One electron on the bare nuclei of CH₃ClO (SMILES OCCl)

The 6 nuclei of CH₃ClO are fixed by this idealized Z-matrix, in bohr and degrees:
O1
C2 O1 2.65
Cl3 C2 3.35 O1 108
H4 O1 1.85 C2 104 Cl3 0
H5 C2 2.05 O1 110 H4 −120
H6 C2 2.05 O1 110 H4 120
One nonrelativistic electron in ℝ³ has H = −½Δ − Σ Zᵢ/rᵢ in atomic units. We enclose the deepest levels of this ion, CH₃ClO³³⁺.

Bounds are rounded outwards (lower ones down, upper ones up). Percentages come from the printed numbers.

Near a nucleus Z, the other 5 attract by Φ + U₁ + U₂ + …, where the multipole Uₗ has the angular mean square (Mₗrˡ)²/(2l+1), so M₁ is the field. Its 1s level should be near e = −Z²/2 − Φ. Distances are shown rounded, but all sums use them unrounded.
Cl3: Φ = 8/4.87 + 6/3.35 + 1/4.36 + 2×1/4.48 ≈ 4.109, so e ≈ −148.609. The fields, 0.53 from C2, 0.34 from O1, 0.053 from H4, 0.050 from H5 and 1 more, combine to M₁ = 0.964; M₂ = 0.225 and M₃ = 0.055.

Cutting space into disjoint balls and their exterior, with Neumann conditions, lowers every level. For a nucleus alone in a ball of radius d, the slopes of hydrogen's regular s and p solutions at Zd give floors, in units of Z²: Cl (d = 0.9) has its first two levels above −0.501×289 and −0.126×289; O (d = 0.7) has no level under −0.503×64; C (d = 0.7) has no level under −0.522×36; H (d = 0.5) has no level under −3.056. In Cl3's ball the others attract by at most Σ Z/(distance − 0.9) ≈ 8/3.97 + 6/2.45 + 1/3.46 + 2×1/3.58, which rounds up to 5.4. The exterior's potential is harmonic, so it is lowest on some ball's surface. For each ball, here are that attraction, the floors under its first two levels, and the floor under the potential on its surface.
ball | others | first | second | surface
O1 | 8.7 | −40.9 | – | −20.2
C2 | 12.4 | −31.2 | – | −21.0
Cl3 | 5.4 | −150.2 | −41.9 | −24.3
H4 (the worst H) | 12.8 | −15.9 | – | −14.8
So at most one level lies under ρ = −41.9, set by Cl3's second level, and the ground energy is at least −150.2, against −578 for the united atom. The balls tried give no ρ a full hartree above the 1s levels of C and O, so those aren't enclosed.

With that count, Temple's lower bound lies about σ²/(−41.9 − e) under the energy of a trial function with variance σ². A plain 1s has σ² ≈ M₁²/Z² + 9M₂²/2Z⁴ + 45M₃²/Z⁶. The factor 1 + Σ Uₗ(1/(lZ²) + r/((l+1)Z)), over l ≤ L, cancels those multipoles and gains about 9M₁²/4Z⁴ + 15M₂²/2Z⁶ + 525M₃²/8Z⁸.
Cl3: σ² ≈ 0.964²/289 + 0.225²/18560 + 0.055²/536390 ≈ 0.0032, and with every remainder bounded it is at most 0.0033, costing 0.0033/107 = 3.1×10⁻⁵. Polarizing gains 2.5×10⁻⁵ + 1.6×10⁻⁸ + 2.8×10⁻¹¹, and leaves σ² ≤ 2.9×10⁻⁶, 1.1×10⁻⁸, 4.6×10⁻⁹ for L = 1, 2, 3.

Temple's and Ritz's bounds take 80 ms of interval arithmetic. The table has the level's enclosure without polarization, its widths before rounding as L grows, and the best enclosure.
level | near | L=0 | widths at L=1, 2, 3 | best | width/Φ
1 | Cl3 | [−148.608584, −148.608553] | 3×10⁻⁸, 1×10⁻¹⁰, 5×10⁻¹¹ | [−148.608578832, −148.608578831] | 2×10⁻⁸%

To more digits Cl3's e is in [−148.6085538, −148.6085537], so level 1 lies between 2.50×10⁻⁵ and 2.52×10⁻⁵ below it. The balls' −150.2 was 1.1% too low.